Is there a gap in a chain of 4 species with biased exchange?

Each site of an infinite chain has the states |0⟩, |1⟩, |2⟩, |3⟩, and H = Σhᵢ, where hᵢ acts on 2 consecutive sites as P₁ + P₂ + P₃ + P₄ + P₅ + P₆, with orthogonal projectors on
P₁: |01⟩ − 4|10⟩
P₂: |02⟩ − 2|20⟩
P₃: |03⟩ − 4|30⟩
P₄: 2|12⟩ − 3|21⟩
P₅: 2|13⟩ − 3|31⟩
P₆: |23⟩ − 4|32⟩
Bound Δ, the infimum of the positive spectrum over all finite defects and domain walls between zero-energy states.

All bounds are rounded outwards (lower ones down, upper ones up). The factor after “at least” comes from the printed bounds, and is rounded down.

The moves conserve the counts N(1), N(2) and N(3). Up to period 3, the repeating patterns on which no term acts are 0, 1, 2 and 3.

Upper bounds. H maps a finite defect in such patterns only to other shapes and positions of it, and any positive level among these is at least Δ (z is the Bloch phase per step, tried at ±1). A search of hundreds of defects for low levels gave these examples:
- …000 1 000… only hops, in steps of 1. On it 17H = 17 − 4z − 4z⁻¹. At z = 1 this is 9/17.
- …000 2 000… only hops, in steps of 1. On it 5H = 5 − 2z − 2z⁻¹. At z = 1 this is 1/5.
- …111 2 111… only hops, in steps of 1. On it 13H = 13 − 6z − 6z⁻¹. At z = 1 this is 1/13.

On 3 sites, h₁+h₂ splits the strings on which it acts into connected classes:
001 010 100 (and 5 more with this spectrum): [[1,−4,0], [−4,17,−4], [0,−4,16]]/17, eigenvalues 0, 13/17, 21/17
002 020 200 (and 1 more with this spectrum): [[1,−2,0], [−2,5,−2], [0,−2,4]]/5, eigenvalues 0, 3/5, 7/5
012 021 102 120 201 210: [[405,−510,−260,0,0,0], [−510,986,0,0,−442,0], [−260,0,1261,−442,0,0], [0,0,−442,1224,0,−510], [0,−442,0,0,949,−260], [0,0,0,−510,−260,1805]]/1105, characteristic polynomial x(x − 2)(221x² − 442x + 189)², eigenvalues 0, 0.619 (×2), 1.38 (×2), 2
013 031 103 130 301 310 (and 1 more with this spectrum): [[81,−102,−52,0,0,0], [−102,166,0,0,−52,0], [−52,0,221,−52,0,0], [0,0,−52,276,0,−102], [0,−52,0,0,221,−52], [0,0,0,−102,−52,361]]/221, eigenvalues 0, 13/17 (×2), 21/17 (×2), 2
112 121 211 (and 3 more with this spectrum): [[4,−6,0], [−6,13,−6], [0,−6,9]]/13, eigenvalues 0, 7/13, 19/13
123 132 213 231 312 321: [[81,−52,−102,0,0,0], [−52,276,0,0,−102,0], [−102,0,221,−102,0,0], [0,0,−102,166,0,−52], [0,−102,0,0,221,−102], [0,0,0,−52,−102,361]]/221, eigenvalues 0, 7/13 (×2), 19/13 (×2), 2

Lower bounds. Let εₘ be the least nonzero level of m consecutive terms with open ends. Terms more than 1 apart commute, so their products are ≥ 0, and ‖h‖ ≤ 1. Squaring the block and adding its translates, as Knabe did, then gives Δ ≥ (mεₘ − 1)/(m − 1). A semidefinite program also finds a γ for which H² − γH splits into positive m-term pieces and positive distant products, so Δ ≥ γ.
m | largest matrix | εₘ ≥ | in the class of | Knabe | unknowns in the program | γ | seconds
2 | 6 | 7/13 | 112 | 1/13 | 6 | 1/13 | 0.06
3 | 24 | 0.3472 | 1112 | 0.0208 | – | not run | 0.03
4 | 60 | 0.2532 | 11112 | 0.00426 | – | not run | 0.07
5 | 180 | 0.2005 | 111112 | 0.000625 | – | not run | 0.3

A short certificate, checked exactly, is M = {h₁,h₂} + ΣᵢΣ_P aᵢ(P) Pᵢ ≥ 0, where h = ΣP:
projector | a₁, a₂ | 1 − Σa
P₁, P₂, P₃ | 1/2, 11/26 | 1/13
P₄, P₅ | 6/13, 6/13 | 1/13
P₆ | 1/3, 23/39 | 1/13
The anticommutators have total weight 1 at distance 1, as in H², and farther terms commute and have products ≥ 0. So the translates of M add up to at most H² − (1/13)H, and Δ ≥ 1/13. On each class of connected states on which a term acts, M is
001 010 100 (and 3 more with this spectrum): [[187,−852,416], [−852,4045,−2548], [416,−2548,3536]]/7514, eigenvalues 0, 0.171, 0.863
002 020 200 (and 1 more with this spectrum): [[55,−162,104], [−162,493,−338], [104,−338,260]]/650, characteristic polynomial x(32500x² − 40400x + 1407), eigenvalues 0, 0.0359, 1.21
012 021 102 120 201 210: eigenvalues 0, 0.0486, 0.0607, 1.16, 1.19, …
013 031 103 130 301 310: eigenvalues 0, 0.171, 0.186, 0.863, 0.883, …
023 032 203 230 302 320: eigenvalues 0, 0.169, 0.220, 0.860, 0.947, …
112 121 211 (and 3 more with this spectrum): [[24,−60,36], [−60,150,−90], [36,−90,54]]/169, eigenvalues 0 (×2), 228/169
123 132 213 231 312 321: [[1835,−2444,−3294,1836,936,0], [−2444,11000,936,0,−6804,1836], [−3294,936,7650,−4824,0,936], [1836,0,−4824,3625,936,−3484], [936,−6804,0,936,7650,−8334], [0,1836,936,−3484,−8334,16690]]/8619, eigenvalues 0 (×2), 0.0130, 228/169, 1.39, 2.87
223 232 322 (and 1 more with this spectrum): [[391,−1720,624], [−1720,7725,−3380], [624,−3380,3536]]/11271, eigenvalues 0, 0.151, 0.883

The certificate meets the last defect's level, so Δ = 1/13 exactly. The level ε₅ exceeds Δ by a factor of at least 2.6.